Is there a gap in a chain that penalizes one entangled pair state?

Each site of an infinite chain has the states |0⟩, |1⟩, |2⟩, and H = Σhᵢ, where hᵢ acts on 2 consecutive sites as P₁ + P₂, with orthogonal projectors on
P₁: |02⟩ − |11⟩ − |20⟩
P₂: |10⟩
Bound Δ, the infimum of the positive spectrum over all finite defects and domain walls between zero-energy states.

Lower bounds on the levels εₘ are rounded down.

The moves conserve the count N(1) + 2N(2). Up to period 3, the repeating patterns on which no term acts are 0, 2, 12 and 122.

On 3 sites, h₁+h₂ splits the strings on which it acts into connected classes:
002 011 020 110 200 (and 1 more with this spectrum): [[1,−1,−1,0,0], [−1,1,1,0,0], [−1,1,2,−1,−1], [0,0,−1,4,1], [0,0,−1,1,1]]/3, eigenvalues 0 (×2), 1/3, 1, 5/3
010 (and 3 more with this spectrum): 1
022 112 202 211 220: [[1,−1,−1,0,0], [−1,1,1,0,0], [−1,1,2,−1,−1], [0,0,−1,1,1], [0,0,−1,1,1]]/3, eigenvalues 0 (×3), 2/3, 4/3

Lower bounds. Let εₘ be the least nonzero level of m consecutive terms with open ends. Terms more than 1 apart commute, so their products are ≥ 0, and ‖h‖ ≤ 1. Squaring the block and adding its translates, as Knabe did, then gives Δ ≥ (mεₘ − 1)/(m − 1), which no length below makes positive. A semidefinite program also looks for a γ for which H² − γH splits into positive m-term pieces and positive distant products, so Δ ≥ γ.
m | largest matrix | εₘ ≥ | in the class of | unknowns in the program | γ | seconds
2 | 5 | 1/3 | 002 | 2 | fails (≈ −0.33) | 0.02
3 | 15 | 0.1615 | 0022 | 19 | fails (≈ −0.090) | 0.05
4 | 29 | 0.0935 | 00221 | 161 | fails (≈ −0.038) | 0.1
5 | 87 | 0.0588 | 000222 | – | not run | 0.08
6 | 181 | 0.0393 | 0002221 | – | not run | 0.3

Upper bounds. H maps a finite defect in such patterns only to other shapes and positions of it, and any positive level among these is at least Δ (z is the Bloch phase per step, tried at ±1). A search of hundreds of defects for low levels gave these examples:
- …000 1 000… cannot move. On it H = 1.
- …222 0 222… and …222 11 222… form a closed class, which travels in steps of 1. On it 3H = [[2−z−z⁻¹,1−z⁻¹], [1−z,1]]. At z = 1 there is 1 zero mode, and the next level is 1/3.
- …000 2 000… and …000 11 000… form a closed class, which travels in steps of 1. On it 3H = [[2−z−z⁻¹,−1+z⁻¹], [−1+z,4]]. Its rank is 1 at z = 1, with null vector (1, 0), but 2 at z = −1. So a band rises continuously from zero, as about 0.25 times the squared change in wave number.

Hence Δ = 0, and no block of any length could give a positive bound.